# Squares built from the electrons' equations of motion: the π electrons of oxazole with its C4–H8 bond stretched to 2.50 Å

Oxazole (C₃H₃NO, SMILES c1cocn1, with its heavy atoms numbered from the left), with its C4–H8 bond stretched from 1.07 to 2.50 Å. Bond lengths in Å: C1–C2 1.36; C4–N 1.29. We keep 6 electrons in 5 atom-centred combinations of RHF/6-31G orbitals, and freeze the other 30. They are 1 = p(C1), 2 = p(C2), 3 = p(O), 4 = p(C4), 5 = p(N). Only the Coulomb integrals (pp|qq) are kept, and the mean field of the others is included in h. Off-diagonal elements of h that are smaller than 20 millihartree are dropped.

H = Σ h_pq E_pq + ½ Σ (pq|rs) (E_pq E_rs − δ_qr E_ps), where E_pq = a†_p↑ a_q↑ + a†_p↓ a_q↓. It is defined by these rounded integrals, in units of 5 millihartree, with h_pq = h_qp and (pq|rs) = (qp|rs) = (rs|pq). Any others are zero.
h11 = −360, h22 = −378, h33 = −484, h44 = −383, h55 = −388, h12 = −29, h15 = −27, h23 = −25, h34 = −27, h45 = −31
(11|11) = 125, (11|22) = 66, (11|33) = 45, (11|44) = 46, (11|55) = 67, (22|22) = 126, (22|33) = 68, (22|44) = 45, (22|55) = 44, (33|33) = 165, (33|44) = 69, (33|55) = 45, (44|44) = 128, (44|55) = 70, (55|55) = 149

Proved bounds are rounded outwards, and the gaps between them come from the printed numbers. Means, estimates and other approximate numbers below are rounded one at a time, so a list of them can miss its exact total in the last digit, and one that shows as zero may just be small. The bounds and gains that are used to compare choices come from unrounded coefficients, so a proof with rounded ones can differ from them. Choices that are combined are tuned again together, so their gains do not simply add.

The aim is to bound the lowest energy E of 6 electrons from below, with one pair of squares for each spin orbital. Write a1 = a_1↑, s1↓ = 2 a†_1↓ a_1↓ − 1, z1 = E_11 − 1, T12 = E_12 + E_21 and |A|² = A†A. In these terms,
H = −1428 − 73.5 z1 − 92 z2 − 174.5 z3 − 89 z4 − 87.5 z5 − 29 T12 − 27 T15 − 25 T23 − 27 T34 − 31 T45 + 62.5 z1² + 63 z2² + 82.5 z3² + 64 z4² + 74.5 z5² + 66 z1 z2 + 45 z1 z3 + 46 z1 z4 + 67 z1 z5 + 68 z2 z3 + 45 z2 z4 + 44 z2 z5 + 69 z3 z4 + 45 z3 z5 + 70 z4 z5

## A trial state

For an upper bound use a Gutzwiller state ψ. Start from the determinant with these molecular orbitals, given as unnormalized combinations of orbitals 1 to 5:
two electrons in each of (−2, 4, 20, 5, −2), (5, −3, 0, 15, 20) and (19, 20, 0, −6, 2)
Expand it in occupations of the original orbitals, and multiply each term by g_p for every doubly occupied p, with g = (0.7, 0.65, 0.7, 0.7, 0.65).
Summing exactly over its determinants gives, after rounding,
⟨z⟩ ≈ (0.06, 0.06, 0.74, −0.04, 0.18), with the variances (0.35, 0.35, 0.21, 0.36, 0.35)
⟨T12⟩ ≈ 1.61, ⟨T15⟩ ≈ 0.85, ⟨T23⟩ ≈ 0.73, ⟨T34⟩ ≈ 0.86, ⟨T45⟩ ≈ 1.57
and E ≤ −1623.23.

## The squares

The commutator [a_p, H] is a sum of hops h_pq a_q, plus a_p times the potential of the other electrons. Take an operator of that form, with adjustable coefficients:
B_p = (φ_p + Δ_p s_p↓) a_p + Σ f_pq a_q, with φ_p = v_p + Σ Λ_pq z_q, and both sums over q ≠ p.
If B_p were exactly [a_p, H − μN], and removing an electron from p and adding one to it each cost a sharp energy w, measured from the chemical potential μ, then w a_p + B_p and w a_p† − B_p† would both annihilate the ground state. Scaling w and B_p together only changes the weight of their squares, so our w needn't be that energy. So let G_p be (|w a_p + B_p|² + |w a_p† − B_p†|²)/4w, plus the same with the spins exchanged. Its terms with six fermion operators cancel, and expanding gives
G_p = w/2 + ½ Σ f_pq (1 − Λ_pq/2w) T_pq + Δ_p (2 z_p² − 1) + (1 + Δ_p/w) φ_p z_p + (Σ f_pq² + Δ_p² + φ_p²)/2w ≥ 0.
We allow an f_pq only where h_pq isn't zero. Then f_pq + f_qp ≈ 2 h_pq would pay for a whole hop, though it is usually best to pay for only part. Each Δ_p takes 2 Δ_p z_p² out of the repulsion, and the constant is least when w² ≈ Σ f_pq² + Δ_p² + v_p². Whatever hopping is left over can still be bounded by filling levels, and whatever repulsion is left over can be dropped, so long as it stays positive.

## Using only each orbital's own repulsion

Begin with every Λ = 0. For charges that add up to zero, the repulsion is at least about 25.2 Σ z², so equal Δ could be at most about 12.6. Tuning all the coefficients numerically, and keeping the best of five attempts after rounding, gives
w1 = 42.3, B1 = (−1.8 + 11.3 s1↓) a1 − 32.4 a2 − 24.6 a5
w2 = 27.6, B2 = (−4.4 + 12 s2↓) a2 − 21.2 a1 − 12.7 a3
w3 = 44.3, B3 = (−41.3 + 19 s3↓) a3 − 20.3 a2 − 22.5 a4
w4 = 27.1, B4 = (−1.1 + 11.9 s4↓) a4 − 13.7 a3 − 20 a5
w5 = 53.3, B5 = (−12 + 15.7 s5↓) a5 − 31 a1 − 39.5 a4

Expanded and rounded, without the terms that round to zero, these give
G1 ≈ 31 − 2.3 z1 − 16.2 T12 − 12.3 T15 + 22.6 z1²
G2 ≈ 15.8 − 6.3 z2 − 10.6 T12 − 6.4 T23 + 24 z2²
G3 ≈ 36.8 − 59 z3 − 10.2 T23 − 11.3 T34 + 38 z3²
G4 ≈ 15.1 − 1.6 z4 − 6.9 T34 − 10 T45 + 23.8 z4²
G5 ≈ 38.3 − 15.5 z5 − 15.5 T15 − 19.8 T45 + 31.4 z5²

What the unrounded G leave is
H − Σ G ≈ −1565 − 71.2 z1 − 85.7 z2 − 115.5 z3 − 87.4 z4 − 72 z5 − 2.2 T12 + 0.8 T15 − 8.5 T23 − 8.9 T34 − 1.3 T45 + 39.9 z1² + 39 z2² + 44.5 z3² + 40.2 z4² + 43.1 z5² + 66 z1 z2 + 45 z1 z3 + 46 z1 z4 + 67 z1 z5 + 68 z2 z3 + 45 z2 z4 + 44 z2 z5 + 69 z3 z4 + 45 z3 z5 + 70 z4 z5
Exact elimination shows that its quadratic part W(z), before rounding, is nonnegative for charges that add up to zero, so we can drop the square W(z − m), with the tuned centre m = (−0.11, 0.27, 0.56, 0.06, 0.22), which has the same sum as z. With the unrounded coefficients, that leaves a constant of at least −1480.63 and a matrix of terms in the E_pq whose eigenvalues, rounded down, are −44.74, −22.72, −18.95, −18.92 and −14.35. Filling the lowest gives E ≥ −1480.63 − 2·44.74 − 2·22.72 − 2·18.95 = −1653.45.

The lower bound is at most 30.22 below the upper bound. Evaluating each nonnegative part in ψ shows where that slack lies.

| part | slack |
| --- | --- |
| G1 | 2.26 |
| G2 | 2.09 |
| G3 | 4.73 |
| G4 | 2.22 |
| G5 | 3.21 |
| the dropped square W(z − m) | 14.60 |
| the one-electron part, above its minimum | 1.11 |

## Adding the other orbitals' charges

The Δ are limited by the patterns of charges on which W nearly vanishes, and it is smallest on about (0.1, 0.5, −0.8, 1.0, −0.7). These squares make each charge fluctuate, but say nothing about how different charges are correlated, so the bound acts as if they fluctuated together in the cheapest way. A term Λ_pq lets G_p limit the covariance of z_p and z_q, so it should help most where the covariance that the bound assumes is furthest from that in ψ. The table has every pair. The last column is the gain from allowing that pair's two Λ (computed, allowing several squares for each orbital, and not proved).

| pair | covariance that the bound assumes | in ψ | gain |
| --- | --- | --- | --- |
| 1–2 | −0.28 | −0.23 | 1.03 |
| 1–3 | 0.06 | −0.03 | 0.12 |
| 1–4 | 0.17 | −0.02 | 0.67 |
| 1–5 | −0.31 | −0.07 | 2.59 |
| 2–3 | −0.14 | −0.06 | 0.69 |
| 2–4 | −0.02 | −0.04 | 0.01 |
| 2–5 | 0.17 | −0.02 | 0.77 |
| 3–4 | −0.15 | −0.08 | 0.84 |
| 3–5 | 0.07 | −0.04 | 0.19 |
| 4–5 | −0.27 | −0.22 | 1.03 |

A pair can help with others though not alone, so we start from all those in the table, and leave out each in turn, smallest gain first, if 90% of their combined gain remains. With several squares still allowed, all the pairs in the table would together gain about 8.71, and 1–2, 1–5, 2–3, 3–4 and 4–5 alone give 8.68 of that. Tuning again as before, with just one G for each orbital, gives
w1 = 50.7, B1 = (−3.7 + 19.4 s1↓ + 6.2 z2 + 7.5 z5) a1 − 35.8 a2 − 26.5 a5
w2 = 38.4, B2 = (−13.6 + 20.4 s2↓ + 9.4 z1 + 10.3 z3) a2 − 25.3 a1 − 15.1 a3
w3 = 66.2, B3 = (−65 + 29.4 s3↓ + 7 z2 + 6.4 z4) a3 − 28.4 a2 − 31.3 a4
w4 = 37, B4 = (−9.9 + 20 s4↓ + 10.4 z3 + 8.7 z5) a4 − 15.8 a3 − 23.6 a5
w5 = 62.8, B5 = (−15.6 + 25.5 s5↓ + 9.4 z1 + 8.3 z4) a5 − 32.8 a1 − 42.4 a4

Expanded and rounded, without the terms that round to zero, these give
G1 ≈ 29.4 − 5.1 z1 − 0.5 z2 − 0.5 z5 − 16.8 T12 − 12.3 T15 + 38.8 z1² + 0.4 z2² + 0.6 z5² + 8.6 z1 z2 + 10.4 z1 z5 + 0.9 z2 z5
G2 ≈ 17.9 − 3.3 z1 − 20.8 z2 − 3.6 z3 − 11.1 T12 − 6.5 T23 + 1.2 z1² + 40.8 z2² + 1.4 z3² + 14.4 z1 z2 + 2.5 z1 z3 + 15.8 z2 z3
G3 ≈ 55.6 − 6.9 z2 − 93.9 z3 − 6.3 z4 − 13.4 T23 − 14.9 T34 + 0.4 z2² + 58.8 z3² + 0.3 z4² + 10.1 z2 z3 + 0.7 z2 z4 + 9.2 z3 z4
G4 ≈ 16.1 − 2.8 z3 − 15.3 z4 − 2.3 z5 − 6.8 T34 − 10.4 T45 + 1.5 z3² + 40 z4² + z5² + 16 z3 z4 + 2.4 z3 z5 + 13.4 z4 z5
G5 ≈ 35.9 − 2.3 z1 − 2.1 z4 − 21.9 z5 − 15.2 T15 − 19.8 T45 + 0.7 z1² + 0.5 z4² + 51 z5² + 1.2 z1 z4 + 13.2 z1 z5 + 11.7 z4 z5

What the unrounded G leave is
H − Σ G ≈ −1582.9 − 62.7 z1 − 63.8 z2 − 74.2 z3 − 65.4 z4 − 62.7 z5 − 1.1 T12 + 0.4 T15 − 5 T23 − 5.3 T34 − 0.8 T45 + 21.8 z1² + 21.5 z2² + 20.9 z3² + 23.1 z4² + 21.9 z5² + 43 z1 z2 + 42.5 z1 z3 + 44.8 z1 z4 + 43.4 z1 z5 + 42.1 z2 z3 + 44.3 z2 z4 + 43.1 z2 z5 + 43.7 z3 z4 + 42.6 z3 z5 + 44.9 z4 z5
Exact elimination shows that its quadratic part W(z), before rounding, is nonnegative for charges that add up to zero, so we can drop the square W(z − m), with the tuned centre m = (−0.03, 0.28, 0.6, 0.1, 0.05), which has the same sum as z. With the unrounded coefficients, that leaves a constant of at least −1489.97 and a matrix of terms in the E_pq whose eigenvalues, rounded down, are −35.83, −21.83, −19.67, −19.65 and −17.24. Filling the lowest gives E ≥ −1489.97 − 2·35.83 − 2·21.83 − 2·19.67 = −1644.63.

The lower bound is at most 21.40 below the upper bound. Evaluating each nonnegative part in ψ shows where that slack lies.

| part | slack |
| --- | --- |
| G1 | 2.93 |
| G2 | 3.30 |
| G3 | 6.75 |
| G4 | 3.41 |
| G5 | 4.19 |
| the dropped square W(z − m) | 0.19 |
| the one-electron part, above its minimum | 0.61 |
| rounding of the total and of the rows above | 0.02 |

## Result

So −1644.63 ≤ E ≤ −1623.23 is proved for this Hamiltonian. The window is 21.40 wide (about 107 millihartree). Diagonalizing in floating point gives E ≈ −1625.27, which isn't part of the proof.

# The same method for the π electrons of C₆⁻ as a flat ring with equal angles and spacing 1.75 Å

C₆⁻, as a flat ring with equal angles and spacing 1.75 Å. We keep 5 electrons in 6 atom-centred combinations of ROHF/6-31G* orbitals of the doublet, and freeze the other 32. They are 1 = p(C1), 2 = p(C2), 3 = p(C3), 4 = p(C4), 5 = p(C5), 6 = p(C6). Only the Coulomb integrals (pp|qq) are kept, and the mean field of the others is included in h. Off-diagonal elements of h that are smaller than 20 millihartree are dropped.

H = Σ h_pq E_pq + ½ Σ (pq|rs) (E_pq E_rs − δ_qr E_ps), where E_pq = a†_p↑ a_q↑ + a†_p↓ a_q↓. It is defined by these rounded integrals, in units of 10 millihartree, with h_pq = h_qp and (pq|rs) = (qp|rs) = (rs|pq). Any others are zero.
h11 = −103, h22 = −98, h33 = −98, h44 = −103, h55 = −98, h66 = −98, h12 = −8, h16 = −8, h23 = −8, h34 = −8, h45 = −8, h56 = −8
(11|11) = 58, (11|22) = 27, (11|33) = 17, (11|44) = 15, (11|55) = 17, (11|66) = 27, (22|22) = 59, (22|33) = 27, (22|44) = 17, (22|55) = 15, (22|66) = 17, (33|33) = 59, (33|44) = 27, (33|55) = 17, (33|66) = 15, (44|44) = 58, (44|55) = 27, (44|66) = 17, (55|55) = 59, (55|66) = 27, (66|66) = 59

The aim is to bound the lowest energy E of 5 electrons from below, with one pair of squares for each spin orbital. Write a1 = a_1↑, s1↓ = 2 a†_1↓ a_1↓ − 1, z1 = E_11 − 1, T12 = E_12 + E_21 and |A|² = A†A. In these terms,
H = −289 + 29 z1 + 34.5 z2 + 34.5 z3 + 29 z4 + 34.5 z5 + 34.5 z6 − 8 T12 − 8 T16 − 8 T23 − 8 T34 − 8 T45 − 8 T56 + 29 z1² + 29.5 z2² + 29.5 z3² + 29 z4² + 29.5 z5² + 29.5 z6² + 27 z1 z2 + 17 z1 z3 + 15 z1 z4 + 17 z1 z5 + 27 z1 z6 + 27 z2 z3 + 17 z2 z4 + 15 z2 z5 + 17 z2 z6 + 27 z3 z4 + 17 z3 z5 + 15 z3 z6 + 27 z4 z5 + 17 z4 z6 + 27 z5 z6

## A trial state

For an upper bound use a Gutzwiller state ψ. Start from the determinant with these molecular orbitals, given as unnormalized combinations of orbitals 1 to 6:
two electrons in each of (20, 13, 2, −3, 2, 13) and (−3, 2, 13, 20, 13, 2)
one up electron in (0, 1, 1, 0, −1, −1)
Expand it in occupations of the original orbitals, and multiply each term by g_p for every doubly occupied p, with g = (0.55, 0.45, 0.45, 0.55, 0.45, 0.45).
Summing exactly over its determinants gives, after rounding,
⟨z⟩ ≈ (0.02, −0.26, −0.26, 0.02, −0.26, −0.26), with the variances (0.29, 0.27, 0.27, 0.29, 0.27, 0.27)
⟨T12⟩ ≈ 1.16, ⟨T16⟩ ≈ 1.16, ⟨T23⟩ ≈ 0.69, ⟨T34⟩ ≈ 1.16, ⟨T45⟩ ≈ 1.16, ⟨T56⟩ ≈ 0.69
and E ≤ −327.79.

## Using only each orbital's own repulsion

Begin with every Λ = 0. For charges that add up to zero, the repulsion is at least about 11.8 Σ z², so equal Δ could be at most about 5.9. Tuning all the coefficients numerically, and keeping the best of five attempts after rounding, gives
w1 = 10.6, B1 = (1 + 5.8 s1↓) a1 − 6.3 a2 − 6.3 a6
w2 = 10.7, B2 = (3.6 + 5.9 s2↓) a2 − 6.3 a1 − 6 a3
w3 = 10.7, B3 = (3.6 + 5.9 s3↓) a3 − 6 a2 − 6.3 a4
w4 = 10.6, B4 = (1 + 5.8 s4↓) a4 − 6.2 a3 − 6.2 a5
w5 = 10.7, B5 = (3.6 + 5.9 s5↓) a5 − 6.3 a4 − 6 a6
w6 = 10.7, B6 = (3.6 + 5.9 s6↓) a6 − 6.3 a1 − 6 a5

Expanded and rounded, without the terms that round to zero, these give
G1 ≈ 4.9 + 1.5 z1 − 3.2 T12 − 3.2 T16 + 11.6 z1²
G2 ≈ 5.2 + 5.6 z2 − 3.2 T12 − 3 T23 + 11.8 z2²
G3 ≈ 5.2 + 5.6 z3 − 3 T23 − 3.2 T34 + 11.8 z3²
G4 ≈ 4.8 + 1.5 z4 − 3.1 T34 − 3.1 T45 + 11.6 z4²
G5 ≈ 5.2 + 5.6 z5 − 3.2 T45 − 3 T56 + 11.8 z5²
G6 ≈ 5.2 + 5.6 z6 − 3.2 T16 − 3 T56 + 11.8 z6²

What the unrounded G leave is
H − Σ G ≈ −319.5 + 27.5 z1 + 28.9 z2 + 28.9 z3 + 27.5 z4 + 28.9 z5 + 28.9 z6 − 1.7 T12 − 1.7 T16 − 2 T23 − 1.8 T34 − 1.8 T45 − 2 T56 + 17.4 z1² + 17.7 z2² + 17.7 z3² + 17.4 z4² + 17.7 z5² + 17.7 z6² + 27 z1 z2 + 17 z1 z3 + 15 z1 z4 + 17 z1 z5 + 27 z1 z6 + 27 z2 z3 + 17 z2 z4 + 15 z2 z5 + 17 z2 z6 + 27 z3 z4 + 17 z3 z5 + 15 z3 z6 + 27 z4 z5 + 17 z4 z6 + 27 z5 z6
Exact elimination shows that its quadratic part W(z), before rounding, is nonnegative for charges that add up to zero, so we can drop the square W(z − m), with the tuned centre m = (−0.07, −0.22, −0.21, −0.07, −0.21, −0.22), which has the same sum as z. With the unrounded coefficients, that leaves a constant of at least −363.39 and a matrix of terms in the E_pq whose eigenvalues, rounded down, are 1.73, 3.53, 3.55, 6.84, 7.53 and 9.03. Filling the lowest gives E ≥ −363.39 + 2·1.73 + 2·3.53 + 3.55 = −349.32.

The lower bound is at most 21.53 below the upper bound.

| part | slack |
| --- | --- |
| G1 | 0.91 |
| G2 | 2.06 |
| G3 | 2.06 |
| G4 | 0.91 |
| G5 | 2.06 |
| G6 | 2.06 |
| the dropped square W(z − m) | 9.60 |
| the one-electron part, above its minimum | 1.86 |
| rounding of the total and of the rows above | 0.01 |

## Adding the other orbitals' charges

The Δ are limited by the patterns of charges on which W nearly vanishes, and it is smallest on about (1.0, −1.0, 1.0, −1.0, 1.0, −1.0). The table has the ten pairs with the largest (pp|qq) + |h_pq|, and we try no others. The last column is the gain from allowing that pair's two Λ (computed, allowing several squares for each orbital, and not proved).

| pair | covariance that the bound assumes | in ψ | gain |
| --- | --- | --- | --- |
| 1–2 | −0.22 | −0.11 | 1.10 |
| 1–3 | 0.22 | −0.02 | 1.44 |
| 1–5 | 0.22 | −0.02 | 1.44 |
| 1–6 | −0.22 | −0.11 | 1.10 |
| 2–3 | −0.22 | −0.07 | 1.13 |
| 2–4 | 0.22 | −0.02 | 1.44 |
| 2–6 | 0.22 | −0.04 | 1.47 |
| 3–4 | −0.22 | −0.11 | 1.10 |
| 4–5 | −0.22 | −0.11 | 1.10 |
| 5–6 | −0.22 | −0.07 | 1.13 |

A pair can help with others though not alone, so we start from all those in the table, and leave out each in turn, smallest gain first, if 90% of their combined gain remains. With several squares still allowed, all the pairs in the table would together gain about 4.80, and 1–2, 1–5, 2–3, 2–4, 2–6, 3–4 and 4–5 alone give 4.36 of that. Tuning again as before, with just one G for each orbital, gives
w1 = 13.4, B1 = (0.9 + 7.4 s1↓ + 0.6 z2 − 1.6 z5) a1 − 7.8 a2 − 7.9 a6
w2 = 21.3, B2 = (10.9 + 13.8 s2↓ + 8.1 z1 + 11 z3 + 2.4 z4 + 0.4 z6) a2 − 10.2 a1 − 8.9 a3
w3 = 18.6, B3 = (7.1 + 10.9 s3↓ + 2.2 z2 + 2.9 z4) a3 − 9.9 a2 − 10 a4
w4 = 19.6, B4 = (5.8 + 12.3 s4↓ + 5.1 z2 + 9.4 z3 + 3.5 z5) a4 − 8.7 a3 − 10.4 a5
w5 = 13.9, B5 = (4.8 + 7.9 s5↓ − 3.3 z1 + 2.9 z4) a5 − 7.2 a4 − 8 a6
w6 = 13.6, B6 = (4.8 + 7.3 s6↓ + 0.8 z2) a6 − 8 a1 − 7.8 a5

Expanded and rounded, without the terms that round to zero, these give
G1 ≈ 6 + 1.4 z1 − 0.1 z5 − 3.8 T12 − 4 T16 + 14.8 z1² + 0.1 z5² + 0.9 z1 z2 − 2.5 z1 z5 − 0.1 z2 z5
G2 ≈ 8.4 + 4.1 z1 + 18 z2 + 5.6 z3 + 1.2 z4 + 0.2 z6 − 4.1 T12 − 3.3 T23 + 1.5 z1² + 27.6 z2² + 2.8 z3² + 0.1 z4² + 13.3 z1 z2 + 4.2 z1 z3 + 0.9 z1 z4 + 0.2 z1 z6 + 18.1 z2 z3 + 4 z2 z4 + 0.7 z2 z6 + 1.2 z3 z4 + 0.2 z3 z6
G3 ≈ 8.3 + 0.8 z2 + 11.3 z3 + 1.1 z4 − 4.7 T23 − 4.6 T34 + 0.1 z2² + 21.8 z3² + 0.2 z4² + 3.5 z2 z3 + 0.3 z2 z4 + 4.6 z3 z4
G4 ≈ 6.9 + 1.5 z2 + 2.8 z3 + 9.4 z4 + z5 − 3.3 T34 − 4.7 T45 + 0.7 z2² + 2.3 z3² + 24.6 z4² + 0.3 z5² + 2.4 z2 z3 + 8.3 z2 z4 + 0.9 z2 z5 + 15.3 z3 z4 + 1.7 z3 z5 + 5.7 z4 z5
G5 ≈ 6.3 − 1.1 z1 + z4 + 7.5 z5 − 3.2 T45 − 4 T56 + 0.4 z1² + 0.3 z4² + 15.8 z5² − 0.7 z1 z4 − 5.2 z1 z5 + 4.5 z4 z5
G6 ≈ 6.9 + 0.3 z2 + 7.4 z6 − 4 T16 − 3.9 T56 + 14.6 z6² + 1.2 z2 z6

What the unrounded G leave is
H − Σ G ≈ −331.7 + 24.6 z1 + 13.9 z2 + 14.8 z3 + 16.2 z4 + 26 z5 + 26.9 z6 − 0.1 T12 − 0.1 T16 − 0.1 T34 − 0.1 T56 + 12.3 z1² + 1.1 z2² + 2.6 z3² + 3.7 z4² + 13.3 z5² + 14.9 z6² + 12.7 z1 z2 + 12.8 z1 z3 + 14.8 z1 z4 + 24.7 z1 z5 + 26.8 z1 z6 + 2.9 z2 z3 + 4.4 z2 z4 + 14.2 z2 z5 + 15.1 z2 z6 + 5.9 z3 z4 + 15.3 z3 z5 + 14.8 z3 z6 + 16.8 z4 z5 + 17 z4 z6 + 27 z5 z6
Exact elimination shows that its quadratic part W(z), before rounding, is nonnegative for charges that add up to zero, so we can drop the square W(z − m), with the tuned centre m = (−0.24, −0.4, −0.16, 0.07, −0.28, 0.01), which has the same sum as z. With the unrounded coefficients, that leaves a constant of at least −374.55 and a matrix of terms in the E_pq whose eigenvalues, rounded down, are 5.86, 5.91, 5.92, 6.03, 6.07 and 6.12. Filling the lowest gives E ≥ −374.55 + 2·5.86 + 2·5.91 + 5.92 = −345.09.

The lower bound is at most 17.30 below the upper bound.

| part | slack |
| --- | --- |
| G1 | 1.22 |
| G2 | 4.22 |
| G3 | 3.58 |
| G4 | 1.93 |
| G5 | 3.02 |
| G6 | 2.58 |
| the dropped square W(z − m) | 0.62 |
| the one-electron part, above its minimum | 0.12 |
| rounding of the total and of the rows above | 0.01 |

## Result

So −345.09 ≤ E ≤ −327.79 is proved for this Hamiltonian. The window is 17.30 wide (about 173 millihartree). Diagonalizing in floating point gives E ≈ −329.40, which isn't part of the proof.